Local energies for hard-core bosons on a graph of six sites and nine bonds

The bonds ⟨ij⟩ are 1–2, 1–3, 1–4, 2–4, 2–5, 3–4, 3–5, 4–5, 5–6. N bosons, at most one to a site, have H = Σ [V nᵢnⱼ − t(bᵢ†bⱼ + bⱼ†bᵢ)]. Enclose the lowest eigenvalue E₀ for
  (a) N = 2; t = 3 on 2–5, 3–5, 4–5 and 1 elsewhere; V = −2 on 2–5, 3–5, 4–5 and −1 elsewhere
  (b) N = 2; t = 1; V = 3

Bounds are rounded outwards (lower ones down, upper ones up). Percentages come from the rounded numbers as printed.

(a) No off-diagonal element is positive, so by Perron–Frobenius some ground state is nonnegative and has every symmetry. Up to the site permutation (2 3), the amplitudes (with their weights) are ψ₁ on 110000 (2), ψ₂ on 100100 (1), ψ₃ on 100010 (1), ψ₄ on 100001 (1), ψ₅ on 011000 (1), ψ₆ on 010100 (2), ψ₇ on 010010 (2), ψ₈ on 010001 (2), ψ₉ on 000110 (1), ψ₁₀ on 000101 (1), ψ₁₁ on 000011 (1). The weight w counts the configurations that share an amplitude. H is symmetric for the squared norm Σ wψ², and ⟨H⟩ = Σ wψ(Hψ)/Σ wψ². On the amplitudes, H acts as
  (Hψ)₁ = −ψ₁ − ψ₂ − 3ψ₃ − ψ₅ − ψ₆
  (Hψ)₂ = −2ψ₁ − ψ₂ − 3ψ₃ − 2ψ₆
  (Hψ)₃ = −6ψ₁ − 3ψ₂ − ψ₄ − 2ψ₇ − ψ₉
  (Hψ)₄ = −ψ₃ − 2ψ₈ − ψ₁₀
  (Hψ)₅ = −2ψ₁ − 2ψ₆ − 6ψ₇
  (Hψ)₆ = −ψ₁ − ψ₂ − ψ₅ − ψ₆ − 3ψ₇ − 3ψ₉
  (Hψ)₇ = −ψ₃ − 3ψ₅ − 3ψ₆ − 2ψ₇ − ψ₈ − ψ₉
  (Hψ)₈ = −ψ₄ − ψ₇ − ψ₁₀ − 3ψ₁₁
  (Hψ)₉ = −ψ₃ − 6ψ₆ − 2ψ₇ − 2ψ₉ − ψ₁₀
  (Hψ)₁₀ = −ψ₄ − 2ψ₈ − ψ₉ − 3ψ₁₁
  (Hψ)₁₁ = −6ψ₈ − 3ψ₁₀ − ψ₁₁
The row sums are −7, −8, −13, −4, −10, −10, −11, −6, −12, −7, −10, so E₀ ≥ −13 (Gershgorin).

For any positive ψ, the lowest level is a weighted average of the entry-by-entry ratios Hψ/ψ, as the overlap of ψ with that nonnegative ground state shows. So the least ratio is a lower bound (Barta), while ⟨H⟩ is an upper bound. ψ = (2, 2, 3, 1, 3, 3, 3, 1, 4, 1, 1) gives Hψ = (−19, −21, −29, −6, −28, −31, −32, −8, −36, −10, −10), with ratios of about −9.5, −10.5, −9.67, −6, −9.33, −10.33, −10.67, −8, −9, −10, −10. The least gives E₀ ≥ −32/3 ≥ −10.6667, and ⟨H⟩ = (−76 − 42 − 87 − 6 − 84 − 186 − 192 − 16 − 144 − 10 − 10)/(8 + 4 + 9 + 1 + 9 + 18 + 18 + 2 + 16 + 1 + 1) = −853/87 ≤ −9.8045.

ψ = (11, 12, 17, 4, 17, 17, 18, 5, 20, 5, 5) gives Hψ = (−108, −119, −162, −32, −164, −171, −180, −42, −200, −49, −50), with ratios of about −9.82, −9.92, −9.53, −8, −9.65, −10.06, −10, −8.4, −10, −9.8, −10. The least gives E₀ ≥ −171/17 ≥ −10.0589, and ⟨H⟩ = (−2376 − 1428 − 2754 − 128 − 2788 − 5814 − 6480 − 420 − 4000 − 245 − 250)/(242 + 144 + 289 + 16 + 289 + 578 + 648 + 50 + 400 + 25 + 25) ≤ −9.8606.

Hence −10.0589 ≤ E₀ ≤ −9.8606, a gap of 2.5% of the trial energy's depth below the best unsymmetrized configuration (at −2). Numerically (uncertified) E₀ ≈ −9.8748, so the lower bound has 93% of the slack.

(b) Now
  (Hψ)₁ = 3ψ₁ − ψ₂ − ψ₃ − ψ₅ − ψ₆
  (Hψ)₂ = −2ψ₁ + 3ψ₂ − ψ₃ − 2ψ₆
  (Hψ)₃ = −2ψ₁ − ψ₂ − ψ₄ − 2ψ₇ − ψ₉
  (Hψ)₄ = −ψ₃ − 2ψ₈ − ψ₁₀
  (Hψ)₅ = −2ψ₁ − 2ψ₆ − 2ψ₇
  (Hψ)₆ = −ψ₁ − ψ₂ − ψ₅ + 3ψ₆ − ψ₇ − ψ₉
  (Hψ)₇ = −ψ₃ − ψ₅ − ψ₆ + 3ψ₇ − ψ₈ − ψ₉
  (Hψ)₈ = −ψ₄ − ψ₇ − ψ₁₀ − ψ₁₁
  (Hψ)₉ = −ψ₃ − 2ψ₆ − 2ψ₇ + 3ψ₉ − ψ₁₀
  (Hψ)₁₀ = −ψ₄ − 2ψ₈ − ψ₉ − ψ₁₁
  (Hψ)₁₁ = −2ψ₈ − ψ₁₀ + 3ψ₁₁
The row sums are −1, −2, −7, −4, −6, −2, −2, −4, −3, −5, 0, so E₀ ≥ −7.

ψ = (2, 2, 5, 5, 4, 2, 3, 4, 3, 5, 2) gives Hψ = (−7, −7, −20, −18, −14, −8, −9, −15, −11, −18, −7), with ratios of about −3.5, −3.5, −4, −3.6, −3.5, −4, −3, −3.75, −3.67, −3.6, −3.5. The least gives E₀ ≥ −4, and ⟨H⟩ = (−28 − 14 − 100 − 90 − 56 − 32 − 54 − 120 − 33 − 90 − 14)/(8 + 4 + 25 + 25 + 16 + 8 + 18 + 32 + 9 + 25 + 4) = −631/174 ≤ −3.6264.

ψ = (6, 6, 16, 15, 11, 6, 8, 12, 9, 15, 6) gives Hψ = (−21, −22, −58, −55, −40, −22, −30, −44, −32, −54, −21), with ratios of about −3.5, −3.67, −3.625, −3.67, −3.64, −3.67, −3.75, −3.67, −3.56, −3.6, −3.5. The least gives E₀ ≥ −15/4 = −3.75, and ⟨H⟩ = (−252 − 132 − 928 − 825 − 440 − 264 − 480 − 1056 − 288 − 810 − 126)/(72 + 36 + 256 + 225 + 121 + 72 + 128 + 288 + 81 + 225 + 36) = −5601/1540 ≤ −3.6370.

Hence −3.75 ≤ E₀ ≤ −3.6370, a gap of 3.1% of the trial energy's depth below the best unsymmetrized configuration (at 0). Numerically E₀ ≈ −3.6375, so the lower bound has over 99% of the slack.